Gap of a valence-bond solid of spin 3

An infinite chain repeats the sites A, B, of spins 3, 3. H = Σhᵢ has 3P(5) + 3P(6) on AB and P(3) + P(4) + 3P(5) + 2P(6) on BA, where P(J) projects two neighbours on total spin J. Bound the bulk gap Δ.

All bounds are rounded outwards (lower ones down, upper ones up). The percentage width comes from the printed bounds, as does the percentage after “at least”, which is rounded down.

The ground state Ω has n = 2, 4 spin-½ singlets on AB, BA, which caps J at 4, 2, and is unique by the AKLT argument. With x = Sᵢ·Sᵢ₊₁:
AB: J = 0, 1, 2, 3, 4, 5, 6 has x = −12, −11, −9, −6, −2, 3, 9, so h = −(x + 12)(x + 11)(x + 9)(x + 6)(x + 2)(5x − 48)/1247400
BA: J = 0, 1, 2, 3, 4, 5, 6 has x = −12, −11, −9, −6, −2, 3, 9, so h = −(x + 12)(x + 11)(x + 9)(131x³ − 1259x² + 936x − 3924)/7484400

Upper bounds. The single mode ΣuᵢSᵢᶻΩ is orthogonal to Ω. Sᵢᶻ raises a bond's total spin J by at most 1, so the bond costs K|uᵢ − uᵢ₊₁|², with K the product of the top J's probability, the mean squared matrix element and the first penalty. Correlations are ⟨SᵢᶻSⱼᶻ⟩ = (Sᵢ+1)(Sⱼ+1)/3 times −n/(n+2) for each bond between.
bond | J: probability | squared element | K | −n/(n+2)
AB | 0: 3/35, 1: 8/35, 2: 72/245, 3: 9/35, 4: 33/245 | 4 → 5: 10/9 | 22/49 | −1/2
BA | 0: 5/21, 1: 10/21, 2: 2/7 | 2 → 3: 2 | 4/7 | −2/3
For uᵢ = (−1)ⁱ a cell has energy 200/49 and squared norm 112/3, so Δ ≤ 75/686. Optimizing a plane wave that alters Ω's matrix-product tensors on 1, 2 sites (22, 160 parameters, 0.2 s) gives Δ ≤ 0.107, 0.0669 at a phase per cell of 0. On 1 site, waves with Sᶻ = 0, 1, 2 give 0.107, 0.107, 0.331.

On three sites the penalized spins of the two bonds overlap by 6j symbols. The lowest sectors of h₁ + h₂ with several states in which both bonds can be penalized:
sites | total spin | bond spins | overlaps | least nonzero level
ABA | 2 | 5 × 3,4,5 | [[√77/21,1/7,1/42]] | (E − 1)(588E³ − 4116E² + 8473E − 4257) = 0, E = 0.7408
ABA | 3 | 5,6 × 3,4,5,6 | [[√77/14,17√11/154,3/28,√143/924], [√91/42,3√13/154,√143/924,1/924]] | 0.3363
ABA | 4 | 5,6 × 3,4,5,6 | [[√455/42,13√429/462,23/84,√55/132], [√1001/66,√195/66,√55/132,1/132]] | 0.07301
ABA | 5 | 5,6 × 3,4,5,6 | [[0,2√11/11,1/2,√110/66], [√2002/66,3√10/22,√110/66,1/33]] | 4356E⁵ − 56628E⁴ + 271545E³ − 593091E² + 578854E − 191932 = 0, E = 0.6642
ABA | 6 | 5,6 × 3,4,5,6 | [[−√14/6,1/√22,2/3,2√33/33], [√462/33,3√6/11,2√33/33,1/11]] | 363E⁴ − 4719E³ + 21133E² − 38085E + 23324 = 0, E = 1.356
ABA | 7 | 5,6 × 4,5,6 | [[−2√11/11,1/2,√187/22], [2√17/11,√187/22,5/22]] | 121E³ − 1452E² + 5429E − 6174 = 0, E = 2.163
BAB has the same least levels as ABA.
Over all sectors, listed or not, the nonzero levels are at least 0.073 on ABA and BAB. As H² ≥ Σ(hᵢ + hᵢ₊₁)² − Σhᵢ², and h² is at most its largest weight times h, H² ≥ γH holds with γ, set by AB, equal to 0.073 + 0.073 − 3, which is not positive.

Lower bounds. Let εₘ be the least nonzero level of m consecutive terms with open ends. Terms more than 1 apart commute, so their products are ≥ 0, and ‖h‖ ≤ 3. Squaring the block and adding its translates, as Knabe did, then gives Δ ≥ (mεₘ − 3)/(m − 1), which no length below makes positive. More flexibly, a semidefinite program makes Σᵢⱼhᵢhⱼ/(m − |i − j|) − γΣhᵢ/m + Y⊗1 − 1⊗Y ≥ 0 on the block, where Y acts on the excited states of m − 1 terms, within each total spin. Over all translates Y cancels and only distant products are missing, so H² ≥ γH and Δ ≥ γ.
m | largest matrix | εₘ ≥ | its total spin and sites | unknowns in Y | γ | seconds
2 | 7 | 0.0730 | 4, ABA | 6 | fails (≈ −1.5) | 0.07
3 | 33 | 0.0602 | 2, ABAB | 182 | fails (≈ −0.16) | 0.6
4 | 189 | 0.0691 | 4, ABABA | 5784 | 0.0345 | 45

What mattered at m = 4. Each version of that inequality is limited by a worst block state (uncertified), whose products at distance 0, 1, … add up to about the best γ, in units of its energy. With Y = 0 it has 15, 35, 35, 15% of its energy on successive terms (averaged over degenerate states), whereas Y forces equal shares, on average over where the block starts.
version | % of its energy in the leading parts of h | products by distance | γ
Y = 0 | BA(3): 48, AB(5): 26, BA(4): 19, AB(6): 5, the rest: 2 | 1.651, −2.273, 0.292, 0.009 | none
no products beyond distance 1 | BA(3): 42, BA(4): 24, AB(5): 23, AB(6): 8, the rest: 3 | 1.684, −2.209 | none
full | BA(3): 54, AB(5): 23, BA(4): 17, AB(6): 5, the rest: 1 | 1.5734, −1.8497, 0.3023, 0.0085 | 0.0345

So 0.0345 ≤ Δ ≤ 0.0669, a width of 48% of the upper bound. The bound from the best explicit u above is too high by at least 63%.